A Delsarte–Yudin test of the axes through a regular simplex with 9 vertices as a ground state of 1/(r² + 1) on ℝP⁷

N = 9 undirected axes in ℝ⁸ act as classical particles. Two at an angle θ have the distance r = sin θ. The energy E sums 1/(r² + 1) over all 36 pairs, and E₀ is its minimum. The candidate is the axes through the vectors in ℝ⁹ with 1 entry 8 and 8 entries −1, normalized, in the hyperplane of zero sum.

Bounds are rounded outwards (lower ones down, upper ones up).

Each has squared length 72. Moving j of the positive entries, in C(1, j) C(8, j) ways, lowers the dot product by 81j, so the inner product of the unit vectors is 1 − (9/8)j. For axes these inner products are squared.

With t = cos²θ, a pair has f(t) = 1/(2 − t). The zonal polynomials of ℝP⁷ are P₁ = (8t − 1)/7, P₂ = (40t² − 20t + 1)/21, P₃ = (896t³ − 840t² + 180t − 5)/231, … Decimals are calculated from unrounded values, and then rounded.
t | partners n | f | P₁ | P₂ | P₃
1/64 | 8 | 64/127 | −1/8 | 17/512 | −233/22528
So E/N = ½ Σ n f = 256/127. The candidate's structure factors S_k = 1 + Σ n P_k are S₁ = 0, S₂ = 81/64, S₃ = 2583/2816, so it's a 1-design. Any configuration's S_k are sums of squares, and for h = Σ c_k P_k,
2E/N = 9c₀ − h(1) + Σ n (f − h) + Σ_(k≥1) c_k S_k.
A bound needs h ≤ f and c₁, c₂, … ≥ 0.

Equality needs h to touch f at the candidate's value of t, tangentially. That takes degree 1, which the design's strength covers. At t = 1/64, f = 64/127 and f′ = 4096/16129, so the tangent is h = 8576/16129 + (3584/16129) P₁. The slack f − h = (4096/16129)(t − 1/64)²/(2 − t) is nonnegative on [0, 1).

Hence E₀/N ≥ (9c₀ − h(1))/2 = (9 × 8576/16129 − 12160/16129)/2. Both slack sums vanish exactly on the candidate, so it is a ground state, and 2.015748 ≤ E₀/N ≤ 2.015749. Newton's products have no negative coefficient on P₁, P₂, …, so the proof works for every f with nonnegative derivatives: the candidate is universally optimal in Cohn and Kumar's sense.